Testing a 2-RDM bound against second-order perturbation theory: 6 electrons in 5 orbitals of ethenethiol with its C2–S bond stretched to 2.50 Å

Ethenethiol (C₂H₄S, SMILES C=CS, with its heavy atoms numbered from the left), with its C2–S bond stretched from 1.75 to 2.50 Å. Bond lengths in Å: C1–C2 1.32. We keep 6 electrons in 5 localized RHF/6-31G* orbitals, and freeze the other 26. Filled in the mean field: 1 = σ(C2–S), 2 = π(C1–C2), 3 = p(S). Empty: 4 = π*(C1–C2), 5 = σ*(C2–S).

H = Σ h_pq E_pq + ½ Σ (pq|rs)(E_pq E_rs − δ_qr E_ps), where E_pq = a_p†a_q + b_p†b_q, and a and b annihilate up and down electrons. Our bounds are for this finite model, defined by these rounded integrals, with h_pq = h_qp, (pq|rs) = (qp|rs) = (rs|pq) and all others zero. All energies are in millihartree.
h11 = −2096, h22 = −1786, h33 = −1828, h44 = −1506, h55 = −1851, h15 = −46, h23 = −24, h24 = 179, h34 = −3
(11|11) = 435, (11|22) = 286, (11|33) = 338, (11|44) = 296, (11|55) = 420, (22|22) = 463, (22|33) = 173, (22|44) = 469, (22|55) = 342, (33|33) = 462, (33|44) = 175, (33|55) = 308, (44|44) = 500, (44|55) = 359, (55|55) = 464
(12|12) = 8, (13|13) = 18, (14|14) = 11, (15|15) = 136, (23|23) = 1, (24|24) = 138, (25|25) = 11, (34|34) = 2, (35|35) = 13, (45|45) = 15
(11|15) = 13, (11|23) = 5, (11|24) = −67, (11|34) = 2, (22|15) = 106, (22|23) = −2, (22|24) = −4, (22|34) = −14, (33|15) = −92, (33|23) = 1, (33|24) = −25, (33|34) = 18, (44|15) = 115, (44|23) = −2, (44|34) = −15, (55|15) = 70, (55|23) = 4, (55|24) = −88, (55|34) = −1
(12|13) = 4, (12|14) = −9, (12|25) = 9, (12|35) = −1, (12|45) = −10, (13|14) = −3, (13|25) = 2, (13|35) = −14, (13|45) = −4, (14|25) = −9, (14|45) = 12, (15|23) = 2, (15|24) = −42, (15|34) = −11, (23|24) = −7, (24|34) = −2, (25|45) = −12, (35|45) = 1

To see why a bound on the energy E of the lowest singlet is loose, we weaken the correlation. Let F = Σ ε_p n_p, where ε is the diagonal of the Fock matrix, and replace H by F + λ(H − F). Does the bound get the energy right to second order in λ, and which conditions make it do so? The variational 2-RDM (two-electron reduced density matrix) lower bound, or bootstrap, is a semidefinite program. Its unknowns are the one- and two-body moments (expectation values), and it minimizes ⟨H⟩ under conditions that the true state meets. The moments that it finds, the minimizer, need not be those of any state. They can be taken real, and averaged over spin rotations and the changes of orbitals' signs that leave H unchanged. We start with the sum rules ⟨N⟩ = 6, ⟨E_pq N⟩ = 6⟨E_pq⟩ and ⟨S²⟩ = 0, and with ⟨O†O⟩ ≥ 0 for every O that removes two electrons (the P condition), adds two (Q) or moves one (G). At each step we try further conditions, shortlist them by their results, and from that list keep the cheapest that gains at least half as much as the best, as λ → 0 when we aim at weak coupling and otherwise at λ = 1.

For orbital 1, say, α1 = a1†a1, β1 = b1†b1, α1′ = 1 − α1, n1 = E11, m1 = 2 − n1, S1 is its spin, and z1, s1 and d1 project on zero, single and double occupation. A configuration lists the number of electrons in each orbital. The upper bound comes from a trial state, here the lowest singlet eigenvector, at −6987.786. Its main configurations, with their weights rounded down, are 22200 91.3%, 02202 3.8%, 20220 3.7%, 11211 0.53%, 00222 0.18%, 12201 0.13%. Numbers are computed in floating point unless they are called proved. Proved bounds are rounded outwards. Unproved energies and gains can be off by 1 in their last digit, as we round them so that they add up. Working uses the printed numbers, an expectation value given without working uses the unrounded moments, and a 0 may be a small number rounded.

The ε_p = h_pp + Σ_i [2(pp|ii) − (pi|pi)], summed over filled i, are −439, −414, −363, 223 and 129. The mean-field determinant has ⟨H⟩ = −6926.
Second-order perturbation theory lowers the energy by λ² times the sum over excitations of a squared matrix element divided by the rise in F. That is 136²/1136 ≈ 16.28 for 11→55, 138²/1274 ≈ 14.95 for 22→44, 4(9² − (−9)·(−42) + 42²)/1205 ≈ 4.87 for 12→45, 4·11²/1154 ≈ 0.42 for 13→45, 13²/984 ≈ 0.17 for 33→55, 11²/1086 ≈ 0.11 for 22→55, 11²/1324 ≈ 0.09 for 11→44 and 0.01 for the rest, which add up to 36.90.

At λ = 1, ½ and ¼, the lowest singlet's energy less the determinant's, divided by λ², is −61.786, −45.951 and −40.885. The gaps that P, Q and G leave, divided by λ², are 2.116, 1.181 and 0.910. Their limit as λ → 0 comes from another semidefinite program, for the first- and second-order changes in the moments, and is 0.745. It isn't zero, so P, Q and G get even the second-order energy wrong.

Step 1. We aim at weak coupling, and look at λ = ¼, with the lowest eigenvector there as the trial state. We show a few of the moments, rounded, in units of 10⁻⁵. We mostly pick ones that differ a lot from the trial state's, or that a test below depends on.
moment | meaning | trial state | minimizer
z1 | σ(C2–S) empty | 112 | 117
m1m2 | holes in σ(C2–S) times holes in π(C1–C2) | 27 | 60
m1n4 | holes in σ(C2–S) times electrons in π*(C1–C2) | 31 | 62
m1n5 | holes in σ(C2–S) times electrons in σ*(C2–S) | 474 | 494
n4n5 | electrons in π*(C1–C2) times electrons in σ*(C2–S) | 29 | 65
E42² | a pair from π(C1–C2) to π*(C1–C2) | −6126 | −6257
E21E54 | electrons from σ(C2–S) to π(C1–C2) and from π*(C1–C2) to σ*(C2–S) | 146 | 182
Against the trial state, the minimizer changes the terms of H that move no electrons by +0.061. Among the others, it saves most on moving a pair from π(C1–C2) to π*(C1–C2) (−0.045), then a pair from σ(C2–S) to σ*(C2–S) (−0.044).
With K = n4 + n5 electrons excited, ⟨K(K − 1)⟩/⟨K⟩ would be 1 for double excitations alone. It is 1.00 in the trial state and 1.17 in the minimizer, whose excitations come in larger bunches.

To leading order, a double excitation's probability is the square of its amplitude, the moment that moves two electrons from given filled to given empty spin orbitals. So the sum of those squares, divided by half the number of excited electrons, should be at most 1 to that order. It is 0.998 in the trial state and 1.028 in the minimizer, which gets more amplitude than it pays for in excited electrons.

To find the numbered tests, we scan thousands of simple inequalities at the minimizer, and pick a few that it breaks, favouring short ones with a large estimated gain.

Erdahl's T2 condition is ⟨O†O + OO†⟩ ≥ 0 for any sum O of products of a creator followed by two annihilators. The three-body terms cancel.
(1) This tests the amplitude for moving two electrons from σ(C2–S) and π*(C1–C2) to π(C1–C2) and σ*(C2–S) with the T2 operators u = b1†a1a5, v = b1†a2a4 and w = b2†a1a4, writing (u,v) for ⟨u†v + vu†⟩.
(u,u) = ⟨α1β1′α5 + α1′β1α5′⟩ = ⟨α1′ − α1′β1′ − α1′α5 + β1′α5⟩ = 129 − 117 − 129 + 118 = 1
(v,v) = ⟨β1′α2α4 + β1α2′α4′⟩ = ⟨α2′ − β1′α2′ + β1′α4 − α2′α4⟩ = 110 − 17 + 17 − 110 = 0
(w,w) = ⟨α1β2′α4 + α1′β2α4′⟩ = ⟨α1′ − α1′β2′ − α1′α4 + β2′α4⟩ = 129 − 17 − 14 + 100 = 198
(u,v) = ⟨a1†a5†a4a2⟩ = 0
(u,w) = ⟨−a5†b2†b1a4⟩ = −28
(v,w) = ⟨−a2†b2†b1a1⟩ = −28
For O = 6u + 4v + w, (O,O) = 36(1) + 16(0) + 198 + 48(0) + 12(−28) + 8(−28) = −326, which is impossible. The trial state gives 23.3.

T1 is like T2, but for products of three annihilators.
(2) This tests the amplitude for moving two electrons from σ(C2–S) and π*(C1–C2) to π(C1–C2) and σ*(C2–S) with the T1 operators u = b1a2a4, v = a1b1a5 and w = a2b2a5.
(u,u) = ⟨β1α2α4 + β1′α2′α4′⟩ = ⟨α4 + β1′α2′ − β1′α4 − α2′α4⟩ = 112 + 17 − 17 − 110 = 2
(v,v) = ⟨α1β1α5 + α1′β1′α5′⟩ = ⟨α5 + α1′β1′ − α1′α5 − β1′α5⟩ = 131 + 117 − 129 − 118 = 1
(w,w) = ⟨α2β2α5 + α2′β2′α5′⟩ = ⟨α5 + α2′β2′ − α2′α5 − β2′α5⟩ = 131 + 100 − 14 − 17 = 200
(u,v) = ⟨−a1†a5†a4a2⟩ = 0
(u,w) = ⟨−a5†b2†b1a4⟩ = −28
(v,w) = ⟨a2†b2†b1a1⟩ = 28
For O = 6u − 5v + w, (O,O) = 36(2) + 25(1) + 200 − 60(0) + 12(−28) − 10(28) = −319, which is impossible. The trial state gives 64.

T2′ extends T2 by letting each of its two squares add its own single annihilators, on any of the same orbitals, to O. Braces limit O to some orbitals. Three sets in braces give the orbitals for each of O's three factors. Doublet or quartet limits O to that spin.
A condition's cost is its number of Lagrange multipliers: one for an equation or inequality, and r(r + 1)/2 for each spin block with r rows, which makes 1000 for P, Q and G.
Several candidates are chosen in advance, with each factor on all the filled or all the empty orbitals. They include two blocks of T2′ that we already expect, together, to get the second order right. To search for good orbitals for another condition, we estimate the gains of many choices at the λ that we look at, solve with up to three of the most promising, and list the best at that λ. Other candidates may just take the orbitals of a numbered test. In all we solve with 18 conditions, and list 13.
condition | cost | gap/λ² at 1 | at ½ | at ¼ | as λ → 0
T1 on {1,2}{1,2}{4,5} | 39 | 1.252 | 0.361 | 0.224 | 0.226
quartet T1 | 55 | 2.116 | 1.181 | 0.910 | 0.745
T2 on {1,2,3}†{4,5}{4,5} | 84 | 2.116 | 1.181 | 0.910 | 0.745
T2 on {1,2}†{1,2}{4,5} | 172 | 1.045 | 0.202 | 0.066 | 0.047
T1 on {1,2,3}{1,2,3}{4,5} | 192 | 1.010 | 0.181 | 0.061 | 0.049
T1 on {1,2,4,5} | 220 | 0.860 | 0.225 | 0.110 | 0.113
T2′ on {1,2,3}†{4,5}{4,5} | 259 | 1.290 | 0.350 | 0.142 | 0.032
T2′ on {4,5}†{1,2,3}{1,2,3} | 427 | 1.349 | 0.383 | 0.158 | 0.039
quartet T2 on {1,2,5}†{1,3,4,5}{2,3,4,5} | 465 | 0.666 | 0.122 | 0.028 | 0.008
T2 on {1,2,4}†{1,4}{1,2,5} | 681 | 0.909 | 0.203 | 0.079 | 0.062
T2′ on {1,2,3}†{4,5}{4,5} plus T2′ on {4,5}†{1,2,3}{1,2,3} | 686 | 1.186 | 0.339 | 0.131 | 0.000
T2′ on {1,2,4,5}†{2}{1,2,3,4} | 819 | 1.028 | 0.390 | 0.263 | 0.220
T2 on {1,2,3}†{1,2,3}{4,5} | 837 | 0.942 | 0.157 | 0.033 | 0.003
The cheapest that gets the second order right, to these digits, is T2′ on {1,2,3}†{4,5}{4,5} plus T2′ on {4,5}†{1,2,3}{1,2,3}. We keep T1 on {1,2}{1,2}{4,5}.

Step 2. We aim at weak coupling, and look at λ = ¼, with the lowest eigenvector there as the trial state. The unit is now 10⁻⁶.
moment | meaning | trial state | minimizer
m2 | holes in π(C1–C2) | 2157 | 2143
m3 | holes in p(S) | 50 | 99
m1n4 | holes in σ(C2–S) times electrons in π*(C1–C2) | 310 | 418
n4n5 | electrons in π*(C1–C2) times electrons in σ*(C2–S) | 293 | 419
E53² | a pair from p(S) to σ*(C2–S) | −6796 | −10510

The ratio of squared amplitudes to excited pairs is now 1.005.

(3) This tests the amplitude for moving two electrons from σ(C2–S) and π*(C1–C2) to π(C1–C2) and σ*(C2–S) with the T1 operators u = a1b4a5, v = a2a4b4 and w = a2a5b5.
(u,u) = ⟨α1β4α5 + α1′β4′α5′⟩ = ⟨α1′ − α1′β4 − α1′α5 + β4α5⟩ = 1262 − 118 − 1259 + 119 = 4
(v,v) = ⟨α2α4β4 + α2′α4′β4′⟩ = ⟨α2′ − α2′α4 − α2′β4 + α4β4⟩ = 1071 − 1069 − 948 + 953 = 7
(w,w) = ⟨α2α5β5 + α2′α5′β5′⟩ = ⟨α2′ − α2′α5 − α2′β5 + α5β5⟩ = 1071 − 83 − 119 + 1157 = 2026
(u,v) = ⟨−a1†a5†a4a2⟩ = −3
(u,w) = ⟨−a2†b5†b4a1⟩ = −153
(v,w) = ⟨a5†b5†b4a4⟩ = 163
For O = 8u − 6v + w, (O,O) = 64(4) + 36(7) + 2026 − 96(−3) + 16(−153) − 12(163) = −1582, which is impossible. The trial state gives 44.

(4) W = 8 S2·S4 + 3 S1·S2 vanishes unless π(C1–C2) has an unpaired electron. If only orbital 4 has one too, W ≥ −6, and if only 1 has, W ≥ −9/4. If both have, W is 11/4 in the quartet and −25/4 or ¾ in the doublets. So W ≥ −(25/4) s2.
⟨(25/4) s2 + 8 S2·S4 + 3 S1·S2⟩ = (25/4)(242) + 8(−181) + 3(−55) = −100.5, which is impossible. The trial state gives 14.7.

We solve with 13 conditions, and list 10.
condition | cost | gap/λ² at 1 | at ½ | at ¼ | as λ → 0
(3) alone | 1 | 1.243 | 0.294 | 0.176 | 0.197
(4) for every choice of orbitals | 60 | 1.252 | 0.357 | 0.198 | 0.162
T1 on {1,2,3}{4,5}{4,5} | 84 | 1.078 | 0.228 | 0.104 | 0.101
T2′ on {1,2,3}†{4,5}{4,5} | 259 | 1.070 | 0.242 | 0.097 | 0.025
T2 on {1,2,5} | 423 | 1.092 | 0.301 | 0.190 | 0.190
T2′ on {1,2,3}†{4,5}{4,5} plus T2′ on {4,5}†{1,2,3}{1,2,3} | 686 | 0.981 | 0.230 | 0.086 | 0.000
T2 on {1,2,3}†{1,2,3}{4,5} | 837 | 0.942 | 0.157 | 0.033 | 0.003
all of T1 | 875 | 0.428 | 0.073 | 0.015 | 0.000
T2′ on {1,2,5}†{4,5}{1,2,3} | 1252 | 0.789 | 0.134 | 0.033 | 0.017
quartet T2 | 1275 | 0.405 | 0.070 | 0.015 | 0.000
The cheapest that gets the second order right, to these digits, is T2′ on {1,2,3}†{4,5}{4,5} plus T2′ on {4,5}†{1,2,3}{1,2,3}. We keep T1 on {1,2,3}{4,5}{4,5}.

Step 3. We aim at full strength, and look at λ = 1. The unit is now 10⁻⁵.
moment | meaning | trial state | minimizer
m3 | holes in p(S) | 127 | 265
n5 | electrons in σ*(C2–S) | 8972 | 9453
m1n5 | holes in σ(C2–S) times electrons in σ*(C2–S) | 17100 | 17692
E42n5 | an electron from π(C1–C2) to π*(C1–C2), times electrons in σ*(C2–S) | 686 | 1090
E51E42 | electrons from σ(C2–S) to σ*(C2–S) and from π(C1–C2) to π*(C1–C2) | 10192 | 12070
Against the trial state, the minimizer changes the terms of H that move no electrons by +1.86. Among the others, it saves most on moving two electrons from σ(C2–S) and π(C1–C2) to π*(C1–C2) and σ*(C2–S) (−1.70).

(5) This tests the amplitude for moving a pair from σ(C2–S) to π(C1–C2) with the T2 operators u = b2†a1a5, v = b4†a1a5 and w = b1†a2a5.
(u,u) = ⟨α1β2′α5 + α1′β2α5′⟩ = ⟨α1′ − α1′β2′ − α1′α5 + β2′α5⟩ = 4553 − 461 − 4516 + 440 = 16
(v,v) = ⟨α1β4′α5 + α1′β4α5′⟩ = ⟨α5 + α1′β4 − α1′α5 − β4α5⟩ = 4726 + 322 − 4516 − 525 = 7
(w,w) = ⟨β1′α2α5 + β1α2′α5′⟩ = ⟨α2′ − β1′α2′ + β1′α5 − α2′α5⟩ = 4384 − 461 + 4331 − 357 = 7897
(u,v) = ⟨b4†b2α1′ − b4†b2α5⟩ = 300 − 325 = −25
(u,w) = ⟨−a2†b2†b1a1⟩ = −461
(v,w) = ⟨−a2†b4†b1a1⟩ = −29
For O = 18u + 13v + w, (O,O) = 324(16) + 169(7) + 7897 + 468(−25) + 36(−461) + 26(−29) = −14786, which is impossible. The trial state gives 5305.

(6) X = n5 − m1, the electrons in σ(C2–S) and σ*(C2–S) less 2, takes integer values, so X² ≥ X.
⟨X⟩ = ⟨n5 − m1⟩ = 9453 − 9105 = 348
⟨X²⟩ = ⟨m1 + n5 + 2 z1 + 2 d5 − 2 m1n5⟩ = 9105 + 9453 + 2(4158) + 2(4324) − 2(17692) = 138
⟨½X(X − 1)⟩ = ½(138) − ½(348) = −105, which is impossible. The trial state gives 44.

We solve with 8 conditions, and list 7.
condition | cost | gap/λ² at 1 | at ½ | at ¼ | as λ → 0
(5) with any coefficients | 6 | 1.039 | 0.228 | 0.104 | 0.101
(6) for every choice of orbitals | 10 | 1.016 | 0.228 | 0.104 | 0.101
T2′ on {4,5}†{1,2,3}{1,2,3} | 427 | 0.934 | 0.185 | 0.063 | 0.018
T2 on {1,2,3}†{1,2,3}{4,5} | 837 | 0.927 | 0.154 | 0.033 | 0.003
all of T1 | 875 | 0.428 | 0.073 | 0.015 | 0.000
doublet T2 on {1,2,4,5}†{2,4,5}{1,2,4,5} | 1830 | 0.589 | 0.144 | 0.050 | 0.042
T2 on {1,2,4,5}†{2,4,5}{1,2,4,5} | 2130 | 0.574 | 0.138 | 0.046 | 0.037
The cheapest that gets the second order right, to these digits, is all of T1. We keep all of T1.

Step 4. We aim at full strength, and look at λ = 1. The unit is now 10⁻⁴.
moment | meaning | trial state | minimizer
m1m2 | holes in σ(C2–S) times holes in π(C1–C2) | 130 | 88
m1n4 | holes in σ(C2–S) times electrons in π*(C1–C2) | 139 | 97
n4n5 | electrons in π*(C1–C2) times electrons in σ*(C2–S) | 137 | 99
E51² | a pair from σ(C2–S) to σ*(C2–S) | −3938 | −3961
E51E42 | electrons from σ(C2–S) to σ*(C2–S) and from π(C1–C2) to π*(C1–C2) | 1019 | 1108
Against the trial state, the minimizer changes the terms of H that move no electrons by +0.95. Among the others, it saves most on moving two electrons from σ(C2–S) and π(C1–C2) to π*(C1–C2) and σ*(C2–S) (−0.66), then a pair from σ(C2–S) to σ*(C2–S) (−0.31).

We solve with 4 conditions, and list 3.
condition | cost | gap/λ² at 1 | at ½ | at ¼ | as λ → 0
T2 on {4,5}†{1,2,3}{4,5} | 378 | 0.428 | 0.073 | 0.015 | 0.000
T2′ on {4,5}†{1,2,3}{1,2,3} | 427 | 0.428 | 0.073 | 0.015 | 0.000
T2 on {1,2,3,4,5}†{1,4}{1,2,3,4,5} | 3870 | 0.332 | 0.069 | 0.015 | 0.000
We keep T2 on {1,2,3,4,5}†{1,4}{1,2,3,4,5}.

At λ = 1 the gap is now 0.332, and the error in the second-order energy has gone from 0.745 to 0.000. Leaving out each addition in turn would lose 0.000, 0.000, 0.086 and 0.096 at λ = 1. For comparison, P, Q and G would leave 0.428 with all of T1 at a cost of 875, or 0.067 with all of T2′ at a cost of 10455.

For the conditions that we kept, the Lagrange multipliers write H as a constant plus terms with nonnegative expectation values (a sum-of-squares certificate, too long to print). Rounding them and the trial state, checking in exact arithmetic and rounding the result outwards proves −6988.118 ≤ E ≤ −6987.785.
Evaluating the certificate in the trial state shows where the remaining gap is, rounded so as to add up: 0.029 in Q, 0.135 in G, 0.064 in all of T1 and 0.104 in T2 on {1,2,3,4,5}†{1,4}{1,2,3,4,5}. The other conditions have under 0.001 each.